CO¹³⁺ at a bond length of 0.8: a moment bootstrap for the energy, and which identities to add

An electron moves around two fixed nuclei on the z axis: A, of charge 8, at z = −0.4, and B, of charge 6, at z = 0.4. Its distances are a from A and b from B. E is the ground-state energy. In atomic units, without the constant Coulomb energy between A and B,
  H = −∇²/2 + V, with V = −8/a − 6/b.
A large variational calculation gives E ≈ −39.5650 (computed), and the continuum starts at 0. The task is to prove a lower bound without a basis set.

Use the prolate spheroidal coordinates λ = 5(a + b)/4 and μ = 5(a − b)/4, and let p = λ² − μ², so that λ ≥ 1, −1 ≤ μ ≤ 1 and V = 5μ/p − 35λ/p. The lowest state is unique and has no nodes, so it is a function of λ and μ. With Δ = ∇²,
  |∇λ|² = 25(λ² − 1)/(4p), |∇μ|² = 25(1 − μ²)/(4p), ∇λ·∇μ = 0, Δλ = 25λ/(2p), Δμ = −25μ/(2p).

Let ψ be the lowest state, ⟨X⟩ the mean of X with weight |ψ|², and g = ∇ ln ψ. For any function f, ⟨f(H − E)⟩ = 0, which after integrating by parts reads
  ⟨f|g|²/2 + f(V − E) − Δf/4⟩ = 0.
For any vector field Y, integrating by parts gives
  ⟨Y·g + div Y/2⟩ = 0,
where div(h∇v) = ∇h·∇v + hΔv. Here Y and ∇f must stay bounded near the charges, have no jumps, and grow at most like a power, so that no boundary term is left. The bootstrap keeps a few of these identities, forgets that they come from a wave function, and allows any probability distribution of the configuration and of g that satisfies them. The bound is the lowest energy of any allowed distribution. An identity that this distribution already satisfies can't improve it alone. One that it violates may not either, if other distributions tie with it. To prove a bound, add the identities with multipliers, so that f and Y become sums. Completing the square in g gives
  ⟨f(V − E) − Δf/4 + div Y/2 − |Y|²/(2f)⟩ ≤ 0, provided that f ≥ 0.
So if the function in these brackets is nowhere negative with E₀ in place of E, then (E − E₀)⟨f⟩ ≥ 0, and E ≥ E₀. “Proved” means that this was verified rigorously for all configurations by Bernstein subdivision. Proved bounds are rounded down, and the gaps and their percentages come from the bounds and E as printed. Limits are for ε → 0⁺, and a vanishing probability can still add to a mean that is large there. The distributions are rounded, so they meet even the kept identities only to within about 3% of their terms.

Each round scans a list of 22 simple identities for single additions, taking each f with its matching Y. It also looks for groups, by adding all the identities up to some degree and, if they gain, dropping the least useful in turn. It sets aside additions that gain too little, are numerically doubtful, or would bring more than 6 new identities or 17 in all. Of the rest it keeps the one with the largest estimate of ln(old gap/new gap)/(n + 1), even if another has a better bound. Here n is the number of identities added, and the gap is to the computed E. Any other additions shown are picked afterwards, and only if their bounds are worse and don't nearly tie. The tests on the distributions also come afterwards, and play no part in the choice.

Start with (1) and (2):
  (1) f = 1: ⟨|g|²⟩/2 + 5⟨μ/p⟩ − 35⟨λ/p⟩ − E = 0.
  (2) Y = ∇λ: ⟨∇λ·g⟩ + 25⟨λ/p⟩/4 = 0.
With f = 1 and Y = 6.4∇λ, E ≥ −128 is proved, which leaves a gap of 88 to the computed E.
The allowed distribution with the lowest energy is about this one (computed), which no wave function has:
  probability 1 at λ = 1/ε + 1, μ = 0 (far away, in the midplane), with g = −6.4∇λ
  probability 13ε at λ = 1, μ = ε − 1 (at A), with g = −6.4∇λ

Round 1. Some of the candidate identities, tested on this distribution with E = −128:
  (3) Y = ∇μ: ⟨∇μ·g⟩ − 25⟨μ/p⟩/4 = 0.
    Here the left side is 0 + 40.6 ≈ 40.6.
  (4) Y = μ∇μ: ⟨μ∇μ·g⟩ + 25⟨1/p⟩/8 − 75⟨μ²/p⟩/8 = 0.
    Here the left side is 0 + 20.3 − 60.9 ≈ −40.6.
  (5) f = μ: ⟨μ|g|²⟩/2 + 25⟨μ/p⟩/8 − 35⟨λμ/p⟩ + 5⟨μ²/p⟩ − E⟨μ⟩ = 0.
    Here the left side is 0 − 20 + 228 + 33 + 0 ≈ 241.
  (6) Y = μ∇λ: ⟨μ∇λ·g⟩ + 25⟨λμ/p⟩/4 = 0.
    Here the left side is 0 − 40.6 ≈ −40.6.
Adding identities to those kept so far would give (computed):
  (3): E ≥ −98
  (4): E ≥ −44
  (5) and (6): E ≥ −120
Keep (4). With f = 1 and Y = 3.5∇λ − 3.3μ∇μ, E ≥ −44.2 is proved, which leaves a gap of 4.6.
The allowed distribution with the lowest energy is about this one (computed), which no wave function has:
  probability 1 at λ = 1.153, μ = −0.86 (0.12 from A), with g = −3.5∇λ − 2.84∇μ

Round 2. Some of the candidate identities, tested on this distribution with E = −44.2:
  (7) Y = μ²∇μ: ⟨μ²∇μ·g⟩ + 25⟨μ/p⟩/4 − 25⟨μ³/p⟩/2 = 0.
    Here the left side is −5.8 − 9.1 + 13.5 ≈ −1.4.
  (3) as above.
    Here the left side is −7.84 + 9.11 ≈ 1.27.
  (8) f = μ²: ⟨μ²|g|²⟩/2 − 25⟨1/p⟩/8 + 75⟨μ²/p⟩/8 − 35⟨λμ²/p⟩ + 5⟨μ³/p⟩ − E⟨μ²⟩ = 0.
    Here the left side is 24.0 − 5.3 + 11.8 − 50.6 − 5.4 + 32.7 ≈ 7.2.
  (9) Y = μ²∇λ: ⟨μ²∇λ·g⟩ + 25⟨λμ²/p⟩/4 = 0.
    Here the left side is −9.04 + 9.04 ≈ 0.00.
  (5) as above.
    Here the left side is −28.0 − 4.6 + 58.8 + 6.3 − 38.0 ≈ −5.5.
  (6) as above.
    Here the left side is 10.5 − 10.5 ≈ 0.0.
  (10) f = λ: ⟨λ|g|²⟩/2 − 25⟨λ/p⟩/8 − 35⟨λ²/p⟩ + 5⟨λμ/p⟩ − E⟨λ⟩ = 0.
    Here the left side is 37.5 − 6.1 − 78.9 − 8.4 + 51.0 ≈ −4.9.
  (11) Y = λ∇λ: ⟨λ∇λ·g⟩ + 75⟨λ²/p⟩/8 − 25⟨1/p⟩/8 = 0.
    Here the left side is −14.1 + 21.1 − 5.3 ≈ 1.7.
Adding identities to those kept so far would give (computed):
  (7): E ≥ −43.0
  (3): E ≥ −42.7
  (8) and (9): E ≥ −41.1
  (5) and (6): E ≥ −43.1
  (10) and (11): E ≥ −44.0
Keep (8) and (9). Leaving one of them out would give, for example (computed):
  (9) alone: no gain (meaning under about 1% of what is left to gain)
  (8) alone: E ≥ −43.6
With f = 1 + 0.84μ² and Y = (3.37 + 2.8μ²)∇λ − 4.82μ∇μ, E ≥ −41.12 is proved, which leaves a gap of 1.6.
The allowed distribution with the lowest energy is about this one (computed), which no wave function has:
  probability 0.81 at λ = 1.16, μ = −0.72 (0.18 from A), with g = −3.36∇λ − 2.42∇μ
  probability 0.19 at λ = 1.16, μ = −1 (on the axis, 0.064 from A), with g = −3.35∇λ − 2.62∇μ

Round 3. Some of the candidate identities, tested on this distribution with E = −41.12:
  (5) as above.
    Here the left side is −21.5 − 3.9 + 50.9 + 5.3 − 31.8 ≈ −1.0.
  (6) as above.
    Here the left side is 9.09 − 9.10 ≈ −0.01.
  (12) Y = λ∇μ: ⟨λ∇μ·g⟩ − 25⟨λμ/p⟩/4 = 0.
    Here the left side is −8.27 + 9.10 ≈ 0.83.
  (3) as above.
    Here the left side is −7.13 + 7.84 ≈ 0.71.
  (10) as above.
    Here the left side is 31.6 − 5.5 − 72.0 − 7.3 + 47.7 ≈ −5.5.
  (11) as above.
    Here the left side is −12.9 + 19.3 − 4.8 ≈ 1.6.
Adding identities to those kept so far would give (computed):
  (5), (6) and (12): E ≥ −40.12
  (3): E ≥ −40.52
  (12): E ≥ −40.64
  (10) and (11): E ≥ −41.05
Keep (5), (6) and (12). Leaving one of them out would give, for example (computed):
  (5) and (6) alone: E ≥ −40.96
  (5) and (12) alone: E ≥ −40.58
With f = 1 − 0.563μ + 0.22μ² and Y = (2.7 − 2μ + 1.4μ²)∇λ + (1.56λ − 3.271μ)∇μ, E ≥ −40.14 is proved, which leaves a gap of 0.58.
The allowed distribution with the lowest energy is left out, because once rounded it would make an addition that gains look useless.

Round 4. Some of the candidate identities:
  (13) f = λμ: ⟨λμ|g|²⟩/2 + 5⟨λμ²/p⟩ − 35⟨λ²μ/p⟩ − E⟨λμ⟩ = 0.
  (14) Y = λμ∇λ: ⟨λμ∇λ·g⟩ + 75⟨λ²μ/p⟩/8 − 25⟨μ/p⟩/8 = 0.
  (15) f = λ²: ⟨λ²|g|²⟩/2 + 25⟨1/p⟩/8 − 75⟨λ²/p⟩/8 − 35⟨λ³/p⟩ + 5⟨λ²μ/p⟩ − E⟨λ²⟩ = 0.
Adding identities to those kept so far would give (computed):
  (7): E ≥ −40.11
  (13) and (14): no gain
  (3): E ≥ −40.05
  (3), (11) and (15): E ≥ −39.85
Keep (3), (11) and (15). Leaving one of them out would give, for example (computed):
  (11) and (15) alone: E ≥ −39.99
  (3) and (15) alone: E ≥ −40.05
With f = 1 − 0.594μ + 0.03λ² + 0.205μ² and Y = (2.885 + 0.47λ − 2μ + 0.68μ²)∇λ + (1.6 + 0.3λ − 3.3μ)∇μ, E ≥ −39.86 is proved, which leaves a gap of 0.30.
The allowed distribution with the lowest energy is about this one (computed), which no wave function has:
  probability 0.456 at λ = 1.381, μ = −0.72 (0.26 from A), with g = −3.35∇λ − 2.76∇μ
  probability 0.31 at λ = 1.028, μ = −0.72 (0.12 from A), with g = −3.3∇λ − 2.74∇μ
  probability 0.16 at λ = 1.142, μ = −1 (on the axis, 0.057 from A), with g = −3.32∇λ − 2.85∇μ
  probability 0.025 at λ = 2.2, μ = 0.952 (0.50 from B), with g = −3.44∇λ + 1.15∇μ
  probability 0.022 at λ = 1, μ = 0.85 (between A and B, 0.060 from B), with g = −3.19∇λ + 1.34∇μ
  probability 0.02 at λ = 1.25, μ = −1 (on the axis, 0.10 from A), with g = −3.33∇λ − 2.86∇μ
  probability 0.007 at λ = 1.3, μ = −1 (on the axis, 0.12 from A), with g = −3.34∇λ − 2.86∇μ

Round 5. Some of the candidate identities, tested on this distribution with E = −39.86:
  (16) f = μ³: ⟨μ³|g|²⟩/2 − 75⟨μ/p⟩/8 + 75⟨μ³/p⟩/4 − 35⟨λμ³/p⟩ + 5⟨μ⁴/p⟩ − E⟨μ³⟩ = 0.
    Here the left side is −13.7 + 10.8 − 16.0 + 34.6 + 4.3 − 17.5 ≈ 2.5.
  (17) Y = μ³∇λ: ⟨μ³∇λ·g⟩ + 25⟨λμ³/p⟩/4 = 0.
    Here the left side is 6.01 − 6.17 ≈ −0.16.
  (10) as above.
    Here the left side is 37.0 − 5.6 − 73.6 − 6.7 + 49.5 ≈ 0.6.
  (7) as above.
    Here the left side is −3.7 − 7.2 + 10.7 ≈ −0.2.
Adding identities to those kept so far would give (computed):
  (16) and (17): E ≥ −39.708
  (10): E ≥ −39.848
  (7): E ≥ −39.815
Keep (16) and (17). Leaving one of them out would give, for example (computed):
  (17) alone: no gain
  (16) alone: E ≥ −39.788
With f = 1 − 0.685μ + 0.03λ² + 0.294μ² + 0.14μ³ and Y = (2.8397 + 0.48λ − 2.3μ + 0.993μ² + 0.45μ³)∇λ + (1.7 + 0.38λ − 3.327μ)∇μ, E ≥ −39.713 is proved, which leaves a gap of 0.15.
The allowed distribution with the lowest energy is about this one (computed), which no wave function has:
  probability 0.408 at λ = 1.1, μ = −0.9 (0.080 from A), with g = −3.31∇λ − 2.86∇μ
  probability 0.22 at λ = 1.064, μ = −0.49 (0.23 from A), with g = −3.28∇λ − 2.62∇μ
  probability 0.22 at λ = 1.494, μ = −0.92 (0.23 from A), with g = −3.35∇λ − 2.9∇μ
  probability 0.14 at λ = 1.52, μ = −0.5 (0.41 from A), with g = −3.35∇λ − 2.69∇μ
  probability 0.007 at λ = 2.2, μ = 1 (on the axis, 0.48 from B), with g = −3.4∇λ + 0.88∇μ
  probability 0.005 at λ = 1, μ = 0.88 (between A and B, 0.048 from B), with g = −3.16∇λ + 1.13∇μ

Round 6. Some of the candidate identities, tested on this distribution with E = −39.713:
  (10) as above.
    Here the left side is 37.2 − 5.5 − 72.0 − 6.9 + 49.4 ≈ 2.2.
  (18) Y = λ²∇λ: ⟨λ²∇λ·g⟩ + 25⟨λ³/p⟩/2 − 25⟨λ/p⟩/4 = 0.
    Here the left side is −20.3 + 30.8 − 10.9 ≈ −0.4.
  (19) Y = λ²∇μ: ⟨λ²∇μ·g⟩ − 25⟨λ²μ/p⟩/4 = 0.
    Here the left side is −10.6 + 10.1 ≈ −0.5.
  (7) as above.
    Here the left side is −4.1 − 7.5 + 11.1 ≈ −0.5.
Adding identities to those kept so far would give (computed):
  (10): no gain
  (18): no gain
  (19): E ≥ −39.706
  (7): E ≥ −39.620
Keep (7). With f = 1 − 0.33886μ + 0.02λ² − 0.0069μ² + 0.15μ³ and Y = (3.0364 + 0.33λ − 1.13μ − 0.066μ² + 0.5μ³)∇λ + (2.17 + 0.07λ − 2.8074μ − 1.2μ²)∇μ, E ≥ −39.622 is proved, which leaves a gap of 0.057.
One more round was tried, but did not end in a better proved bound.

With 14 identities, the gap is 0.064% of the first one, and 0.14% of the binding energy.